Three bosons in a triple well, in one dimension

Three bosons (ħ = m = 1) move in the continuum on the whole line, in the potential v(x) = −7 exp(−(x + 3)²) − 6 exp(−x²) − 6.5 exp(−(x − 3)²). They have the softened dipolar repulsion w(r) = 2/(r² + 1)^(3/2). E is the lowest level, and E′ the second level.

Bounds, including those on v, orbital energies and Onsager's cost, are rounded outwards (lower ones down, upper ones up). Tabulated gaps and the percentage recovered come from the printed numbers.

Cutting the line at ±7 with Neumann conditions can only lower E, and v ≥ −0.001 outside. With one, two or three particles out there, their repulsion dropped and the rest bounded as below, the energy is at least −10.210 − 0.001 = −10.211, −5.326 − 2 × 0.001 = −5.328 or −3 × 0.001 = −0.003. So a lower bound for |x| < 7 holds on the whole line, up to −10.211.

Inside the cuts, orbitals 1 to 3 have energies of at least −5.326, −4.895, −4.476. Dropping w gives E ≥ −3 × 5.326 = −15.978.

Onsager: w is positive definite, so the three particles with countercharges 1.1, 0.5 and 0.8 at −3, 0 and 3 have energy ≥ 0, self-terms included. In place of their repulsion, v gains 1.1w(|x + 3|) + 0.5w(|x|) + 0.8w(|x − 3|), at a cost of ½(3 + 1.1² + 0.5² + 0.8²)w(0) + 0.95w(3) + 0.88w(6) ≤ 5.168. The new levels inside the cuts give E ≥ −3 × 3.554 − 5.168 = −15.830, recovering 10% of w's effect (about 1.45).

A preliminary trial state gives E ≤ −14.52. Bazley's inequality w ≥ P[P(w + c)⁻¹P]⁻¹P − c holds for any projection P and shift c > 0. If P keeps the orbital products with energy under the cutoff −14.52 + 3c, all others stay at or above −14.52, and a finite matrix gives the bound. Projected singly, the pairs in the orbitals (1,1,1), even or odd under exchange, would trade means for harmonic means:
pair | number | ⟨w⟩ | 1/⟨1/(w + 0.05)⟩ − 0.05
(1,1) even | 3 | 1.484 | 1.243
First order is about −15.978 + 3 × 1.484 ≈ −11.526. The cutoff −14.37 keeps six states and gives −14.558. The best trial state's main configurations in the first eight orbitals have these uncertified weights.
orbitals | energy | in that matrix's lowest state | in the best trial state
(1,2,3) | −5.326 − 4.895 − 4.476 = −14.697 | 0.9913 | 0.9893
(1,2,2) | −5.326 − 2 × 4.895 = −15.116 | 0.0041 | 0.0047
(1,1,2) | −2 × 5.326 − 4.895 = −15.547 | 0.0046 | 0.0042
(1,3,3) | −5.326 − 2 × 4.476 = −14.278 | left out | 0.0011
all others | – | under 0.0005 | 0.0007

Rayleigh–Ritz with walls at ±7 gives upper bounds, and gaps are relative to w's effect, 1.45.
c | cutoff | Neumann states | lower | upper | gap | time
0.05 | −14.37 | 6 | −14.558 | −14.524 | 2.3% | 30 ms
0.7 | −12.42 | 15 | −14.5336 | −14.5273 | 0.43% | 30 ms
1.5 | −10.02 | 42 | −14.5296 | −14.5285 | 0.076% | 40 ms
3 | −5.52 | 189 | −14.528950 | −14.528927 | 0.0016% | 50 ms
7 | 6.48 | 1424 | −14.5289369 | −14.5289331 | 0.00026% | 0.98 s
With fewer states, Neumann cuts at ±4 give −14.838 inside and −13.084 outside, and walls there give −14.264. Neumann cuts at ±5 give −14.530 inside and −10.340 outside, and walls there give −14.528. Altogether −14.5289369 ≤ E ≤ −14.5289331. Even without w, the enclosures of the orbital energies would leave a gap of 2.9×10⁻⁶.

The same method encloses the other states.
state | bound without w (inside the cuts) | main orbitals and weight | lower | upper | minus E
second level | −15.547 | (1,1,2), 99% | −14.07918 | −14.07897 | [0.4497531, 0.4499669]
third level | −15.128 | (1,2,2), 99% | −13.66665 | −13.66646 | [0.8622831, 0.8624769]

Other repulsions give:
w | E | E′ − E
0.2/(r² + 1)^(3/2) | [−15.53192, −15.53185] | [0.13741, 0.13751]
0.5/(r² + 1)^(3/2) | [−15.17101, −15.17088] | [0.29563, 0.29606]
1/(r² + 1)^(3/2) | [−14.80351, −14.80312] | [0.19221, 0.19262]
3/(r² + 1)^(3/2) | [−14.44563, −14.44562] | [1.05702, 1.06413]